Zero-range trimers of two identical ⁴He bosons and one ⁸⁸Sr atom

Two identical ⁴He bosons and one ⁸⁸Sr atom are at rest in the continuum, with orbital angular momentum L = 0. Units are such that ħ²/2m = 1 and 1/22. The ⁴He–⁸⁸Sr and ⁴He–⁴He pairs have zero-range s-wave forces, which act only while the third particle's wave number q is below Λ = 1. The scattering length is a₁ = −50, −100, −3000, ∞, 5000, 100 or 10 for the first, with a₂ = −10. Enclose the trimers' energies E = −B.

Bounds and ranges are rounded outwards (lower ends down, upper ends up), with λ and each entry of Schur's maximum rounded up. Percentage excesses come from the printed bounds.

Counting levels. Below the dimer threshold, the number of levels under −B equals the number of eigenvalues above 1 of the Skorniakov–Ter-Martirosian kernel K(q, q′) on 0 < q < Λ (Birman–Schwinger). With k = ħ²/2m, a pair ij and its spectator l have kinetic energy κp² + νq², where κ = kᵢ + kⱼ and ν = kₗ + kᵢkⱼ/κ, and d(q) is the pair's inverse scattering amplitude. Passing a particle k from a pair κ to a pair κ′ contributes w/(π sin φ) times the Legendre function Q₀(z) = artanh(1/z), where sin φ = k/√(κκ′) and w counts the exchanges:
⁴He–⁸⁸Sr has κ = 23/22 and ν = 24/23, so d₁(q) = √(0.9981q² + (22/23)B) − 1/a₁;
⁴He–⁴He has κ = 2 and ν = 6/11, so d₂(q) = √((3/11)q² + (1/2)B) − 1/a₂;
w = 1 and sin φ ≈ 0.04348 give K₁₁ ≈ 7.321 Q₀[((23/22)q² + (23/22)q′² + B)/((1/11)qq′)]/√(d₁(q) d₁(q′));
w = √2 and sin φ ≈ 0.6916 give K₁₂ ≈ 0.6509 Q₀[(2q² + (23/22)q′² + B)/(2qq′)]/√(d₁(q) d₂(q′)).
K is symmetric, and its other blocks vanish. These decimals are rounded, and everything is calculated from the unrounded κ, ν and sin φ.

Scale invariance. At B = 1/a = 0 and without the cut-off, each block multiplies q^(is − 1/2) by 2w sinh(φs)/[s sin 2φ cosh(πs/2)], with q measured in units of √κ. At s = 0 these form the matrix [1.0013, 2.1620; 2.1620, 0], whose top eigenvalue is at most λ = 2.72. It falls to 1 at s₀ ∈ [1.11921, 1.11922], so when every a is infinite there is an Efimov tower, with energy ratios tending to exp(2π/s₀) ≈ 274.2. Since Q₀ is positive and falls as B grows, Schur's test rules out levels below −B if d(q) ≥ λq√(ν/κ) for all q < Λ. Take a₁ = −50. The worst q is Λ, so B ≤ max of κ(λΛ√(ν/κ) + 1/a)² − νΛ², that is of 6.57 and 2.95.

Sharper tests. A trace of K² or K⁴ below 1 also excludes levels. For two-sided bounds, K is interpolated at n Gauss points on each of about 6 panels (more at shallower depths). Analyticity bounds the error in the Hilbert–Schmidt norm by a δ ∝ 3⁻ⁿ, and no eigenvalue moves by more. For the lowest level:
test | B ≥ | B ≤ | its excess over the best lower bound | time
Schur's test | – | 6.57 | 20635% | <0.01 s
tr K² < 1 | – | 0.0668 | 111% | 0.07 s
tr K⁴ < 1 | – | 0.0369 | 16% | 0.07 s
n = 7, δ ≈ 0.099 | 0.014 | 0.060 | 89% | 0.09 s
n = 10, δ ≈ 0.0037 | 0.0308 | 0.0326 | 2.9% | 0.1 s
n = 14, δ ≈ 4.5×10⁻⁵ | 0.031675 | 0.031696 | 0.034% | 0.1 s
n = 19, δ ≈ 1.9×10⁻⁷ | 0.03168533 | 0.03168551 | 0.00057% | 0.2 s
At that level K's largest eigenvalues in size are about 1.000, −0.592, 0.213, −0.134 and 0.048; all but the 1 are slack in the traces. The leading eigenvector is 63% ⁴He–⁸⁸Sr and 37% ⁴He–⁴He. As the depth below threshold shrinks, the three highest eigenvalues rise (uncertified; the trace runs over all, unrounded):
depth | first | second | third | tr K²
3 | 0.0741 | 0.00068 | 9.3×10⁻⁶ | 0.007603
0.3 | 0.4784 | 0.0391 | 0.00398 | 0.3138
0.03 | 1.010 | 0.2185 | 0.0501 | 1.448
0.003 | 1.300 | 0.4378 | 0.1477 | 2.540
0.0003 | 1.396 | 0.5711 | 0.2390 | 3.081
3×10⁻⁶ | 1.418 | 0.6235 | 0.2984 | 3.287
3×10⁻⁸ | 1.418 | 0.6246 | 0.3005 | 3.294

The spectrum, with n = 19 (14 for the last column) and up to five levels. Depths are measured from the threshold.
a₁ | threshold B | depths of the levels | any other is shallower than
−50 | 0 | [0.03168, 0.03169] | 1×10⁻⁹
−100 | 0 | [0.03426, 0.03427] | 1×10⁻⁹
−3000 | 0 | [0.03684, 0.03685] | 1×10⁻⁹
∞ | 0 | [0.03694, 0.03695] | 1×10⁻⁹
5000 | 4.182×10⁻⁸ | [0.03699, 0.03700]; [5.321×10⁻⁸, 5.322×10⁻⁸] | 1×10⁻⁹
100 | 0.0001045 | [0.03960, 0.03961]; [1.783×10⁻⁵, 1.784×10⁻⁵] | 1×10⁻⁸
10 | 0.01045 | [0.05848, 0.05849] | 1×10⁻⁶
At a₁ = −50, −100 and −3000 the trimer is Borromean, as no pair binds.